Weighted clusters for the SU(3) Heisenberg model on a six-coordinated trigonal net, J = (0.5, 1)

SU(3) spins, each with three colours, sit on an infinite six-coordinated trigonal net. Its 3D cell has three sites (A1 to A3), and A2(1,1,0) is A2 shifted by (1,1,0) cells. Each cell's nine bonds form two symmetry classes:
class 1, J₁ = 0.5: A1–A2, A1–A2(1,1,0), A1–A3(1,0,0), A1–A3(0,0,1), A2–A3, A2–A3(0,−1,1) (making a connected net)
class 2, J₂ = 1: A1–A2(0,1,0), A1–A3, A2–A3(0,−1,0) (making triangles)
H = Σ J Pᵢⱼ counts each bond once. Pᵢⱼ swaps two sites' colours. Bound the ground-state energy per site, e.

Bounds are rounded outwards (lower ones down, upper ones up), and a tiny safety margin can shift even round values. Unless stated otherwise, gaps and percentages come from the printed numbers.

Let p₁, p₂ be the means of ⟨P⟩ over each class. Then e = p₁ + p₂. The contents of Young diagrams with at most three rows show 2p₁ + 2p₂ ≥ −2 on a four-arm star (A1, A2, A3, A2(0,1,0), A3(1,0,0)). Multiplying by 0.5 gives e ≥ −1.0000.

Any state bounds e from above. These repeat a unit along the given cell vectors, perhaps with commuting or disjoint gates on top, so that interval arithmetic can evaluate them on the infinite lattice.
optimized unit | repeated by | e ≤
three unentangled spins | (1,0,0) (0,1,0) (0,0,1) | 10⁻⁶
one 9-site cluster | (1,1,0) (1,−1,−1) (0,1,−1) | −0.6768
one 9-site cluster joined by three 3-site gates | (1,1,0) (1,−1,−1) (0,1,−1) | −0.6768

For Anderson's cluster bound, spread one cell's total couplings, 3 for p₁ and 3 for p₂, over the matching terms in a cluster, to make an operator W. Averaged over its symmetry copies, ⟨W⟩ = 3e in the ground state, so e ≥ λ/3 for its lowest eigenvalue λ. The weights can be tuned, and other terms added with weights that cancel over equivalent places, since neither changes that average. These are five of 38 clusters tried with tuned weights, each the best trade-off of bound and simplicity in its size range, except IV, picked as a weaker contrast:
I, A1 with four of its six neighbours: A1, A3, A2(0,1,0), A2, A3(0,0,1)
II, A1 with its six neighbours: A1, A3, A2(0,1,0), A2, A3(0,0,1), A3(1,0,0), A2(1,1,0)
III, A1 with its six neighbours and two further sites: A1, A3, A2(0,1,0), A1(−1,0,0), A3(1,0,0), A2(1,1,0), A1(1,0,0), A2, A3(0,0,1)
IV, a class-2 triangle with six of its nine neighbours: A1, A3, A2(0,1,0), A1(0,1,0), A1(0,0,−1), A3(1,0,0), A3(0,1,0), A2(1,1,0), A2(0,1,−1)
V, A1 with its six neighbours and four further sites: A1, A3, A2(0,1,0), A1(−1,0,0), A3(1,0,0), A2(1,1,0), A1(1,0,0), A2, A3(0,0,1), A2(1,0,0), A3(1,0,1)

The table has certified lower bounds on e, with the number of free weights in brackets. The gap is from a row's best bound to the best trial state's energy, relative to 1.3435, that state's depth below the infinite-temperature energy 2/3.
cluster | sites | bonds by class | equal weights | tuned weights | added pair terms | added three-site terms | gap | seconds
I | 5 | 4+3 | −1.0362 | −1.0001 (2) | none free | −1.0001 (3) | 24% | 0.1
II | 7 | 6+4 | −0.9590 | −0.8129 (4) | none free | −0.8048 (6) | 9.5% | 0.3
III | 9 | 8+6 | −1.0909 | −0.7966 (6) | −0.7933 (9) | −0.7861 (18) | 8.1% | 2
IV | 9 | 6+6 | −1.4083 | −0.9777 (1) | none free | none free | 22% | 0.5
V | 11 | 12+6 | −0.9108 | −0.7907 (8) | −0.7718 (15) | not run | 7.1% | 9
On V, tuned weights close 51% of the gap from −0.9108 and added pair terms 8.1%. The 7 sites of II beat the 9 of IV by 0.1729.

Number the sites of V from 1 to 11. Each row's terms share its weight evenly.
for | terms | equal weight | mean in a ground state of that W | tuned weight
p₁ | 1–5, 1–6 | 0.5 | 0.169 | 1.479
p₁ | 1–8, 1–9 | 0.5 | −0.482 | 0.932
p₁ | 2–4, 3–4 | 0.5 | −0.510 | 0.292
p₁ | 2–8, 3–9 | 0.5 | −0.495 | 0.075
p₁ | 5–10, 6–11 | 0.5 | −0.377 | 0.03
p₁ | 7–10, 7–11 | 0.5 | −0.071 | 0.192
p₂ | 1–2, 1–3 | 1 | −0.478 | 2.367
p₂ | 2–3 | 0.5 | −0.504 | −0.022
p₂ | 5–6 | 0.5 | −0.613 | 0.054
p₂ | 5–7, 6–7 | 1 | −0.812 | 0.601
Equal weights let p₁ be −0.510 on 2–4 but 0.169 on the equivalent 1–5. Tuning gives these two terms the weights 0.15 and 0.74, and both means become −0.013 in a mixture of the tuned W's lowest states. For the Young diagrams [4,4,3], [5,3,3], [6,3,2], [5,4,2], [7,2,2], W's lowest levels are −2.3722, −2.3721, −2.3705, −2.3573, −2.3200, and no other sector goes below the least of them. With these rounded weights, interval Cholesky factorization proves W ≥ −2.3723, so e ≥ −0.7908. The table's −0.7907 comes from a separate certificate, with the weights tuned to seven decimals.

That optimum still tells apart operators that the lattice makes equivalent. Added terms equalize the sets (a) and (b) in turn, each the best of up to four tried, using six of the seven further free weights.
set | added terms | mean just before its turn | weight
(a) | P on 1–10, 1–11 | 0.275 | 0.124
(a) | P on 4–8, 4–9 | −0.566 | −0.129
(a) | P on 8–9 | 0.075 | 0.008
(a) | P on 10–11 | −0.045 | −0.003
(b) | P on 1–4 | 0.666 | −0.153
(b) | P on 1–7 | 0.698 | 0.15
(b) | P on 2–9, 3–8 | 0.679 | 0.004
(b) | P on 5–11, 6–10 | 0.672 | −0.001
The ten earlier weights are now 1.419, 0.923, 0.448, 0.115, 0.035, 0.06, 2.447, 0.033, 0.063, 0.457. With this rounding, W ≥ −2.3160, so e ≥ −0.7720, a gain of 0.0188. With unrounded weights, the two steps bring 96% and 4% of the gain. The table's −0.7718 comes from a separate certificate, with all 15 free weights tuned to seven decimals.

The best lower bound is the table's entry for V with added pair terms, whose certificate isn't printed. So −0.7718 ≤ e ≤ −0.6768, which is 0.6768 to 0.7718 below the unentangled state's 0. Diagonalizing 9 sites with periods (1,1,−1) (1,−1,0) (0,1,1) gives an uncertified −0.7859, which the lower bound rules out for the infinite lattice.
uncertified mean | optimum of cluster V | best trial state | difference × coefficient in e
p₁ | 0.0137 | 0.3105 | 0.2968
p₂ | −0.7854 | −0.9874 | −0.2020
The last column adds up to 0.0948, which differs from cluster V's gap of 0.0950 owing to rounding.

Retuning cluster III, without added terms, at other values of J₁ gives these bounds, beside its uncertified means:
J₁ | e ≥ | p₁ | p₂
−0.1 | −1.0688 | 0.35 | −1.00
0.1 | −0.9359 | 0.31 | −1.00
0.3 | −0.8326 | 0.19 | −0.95
0.7 | −0.8443 | −0.20 | −0.57
0.9 | −0.9411 | −0.28 | −0.44
1.3 | −1.2265 | −0.41 | −0.17
Used as a trial state at another J₁, the original ground state has energy e + (2p₁)(J₁ − 0.5), which can't be below that row's bound. Since e ≤ −0.6768, J₁ = 0.9 gives p₁ ≥ (−0.9411 + 0.6768)/0.8 ≥ −0.331 and J₁ = 0.1 gives p₁ ≤ (−0.9359 + 0.6768)/(−0.8) ≤ 0.324.